Three bosons in a triple well, in one dimension

Three bosons (ħ = m = 1) move in the continuum on the whole line, in the potential v(x) = −5.5 exp(−(x + 2.5)²) − 5 exp(−x²) − 5 exp(−(x − 2.5)²). They have the Rydberg-dressed repulsion w(r) = 2/[1 + r⁶]. E is the lowest level, and E′ the second level.

Bounds, including those on v and orbital energies, are rounded outwards (lower ones down, upper ones up). Gaps come from the printed numbers.

Cutting the line at ±7 with Neumann conditions can only lower E, and v ≥ −0.001 outside. With one, two or three particles out there, their repulsion dropped and the rest bounded as below, the energy is at least −7.844 − 0.001 = −7.845, −4.100 − 2 × 0.001 = −4.102 or −3 × 0.001 = −0.003. So a lower bound for |x| < 7 holds on the whole line, up to −7.845.

Inside the cuts, orbitals 1 to 3 have energies of at least −4.100, −3.770, −3.612. Dropping w gives E ≥ −3 × 4.100 = −12.300.

A preliminary trial state gives E ≤ −11.38. Bazley's inequality w ≥ P[P(w + c)⁻¹P]⁻¹P − c holds for any projection P and shift c > 0. If P keeps the orbital products with energy under the cutoff −11.38 + 3c, all others stay at or above −11.38, and a finite matrix gives the bound. Projected singly, the pairs in the orbitals (1,1,1), even or odd under exchange, would trade means for harmonic means:
pair | number | ⟨w⟩ | 1/⟨1/(w + 0.3)⟩ − 0.3
(1,1) even | 3 | 1.584 | 1.001
First order is about −12.300 + 3 × 1.584 ≈ −7.548. The cutoff −10.48 keeps ten states and gives −11.440. The best trial state's main configurations in the first eight orbitals have these uncertified weights.
orbitals | energy | in that matrix's lowest state | in the best trial state
(1,2,2) | −4.100 − 2 × 3.770 = −11.640 | 0.4437 | 0.4303
(1,3,3) | −4.100 − 2 × 3.612 = −11.324 | 0.3054 | 0.3049
(1,1,2) | −2 × 4.100 − 3.770 = −11.970 | 0.0725 | 0.0718
(1,2,3) | −4.100 − 3.770 − 3.612 = −11.482 | 0.0646 | 0.0698
(1,1,3) | −2 × 4.100 − 3.612 = −11.812 | 0.0643 | 0.0633
(2,2,2) | −3 × 3.770 = −11.310 | 0.0309 | 0.0304
(2,3,3) | −3.770 − 2 × 3.612 = −10.994 | 0.0122 | 0.0129
all others | – | 0.0064 | 0.0166

Rayleigh–Ritz with walls at ±7 gives upper bounds, and gaps are relative to w's effect, 0.917.
c | cutoff | Neumann states | lower | upper | gap | time
0.3 | −10.48 | 10 | −11.440 | −11.348 | 10% | 50 ms
1 | −8.38 | 26 | −11.397 | −11.374 | 2.5% | 50 ms
2 | −5.38 | 104 | −11.3854 | −11.3820 | 0.37% | 70 ms
3 | −2.38 | 263 | −11.3844 | −11.3822 | 0.24% | 0.11 s
5 | 3.62 | 848 | −11.38331 | −11.38264 | 0.073% | 0.71 s
So −11.38331 ≤ E ≤ −11.38264. Removing particles in turn leaves two particles in [−7.84371, −7.84369], costing 3.53893 to 3.53962, then one particle in [−4.09928, −4.09927], costing 3.74441 to 3.74444.

The same method encloses the other states.
state | bound without w (inside the cuts) | main orbitals and weight | lower | upper | minus E
second level | −11.970 | (1,1,2), 77% | −10.2879 | −10.2845 | [1.09474, 1.09881]
third level | −11.812 | (1,1,3), 82% | −10.1385 | −10.1350 | [1.24414, 1.24831]

Other repulsions give:
w | E | E′ − E
0.2/[1 + r⁶] | [−11.89224, −11.89210] | [0.15368, 0.15392]
0.5/[1 + r⁶] | [−11.61096, −11.61059] | [0.12420, 0.12499]
1/[1 + r⁶] | [−11.47369, −11.47298] | [0.37908, 0.38159]
3/[1 + r⁶] | [−11.3262, −11.3223] | [1.6963, 1.7132]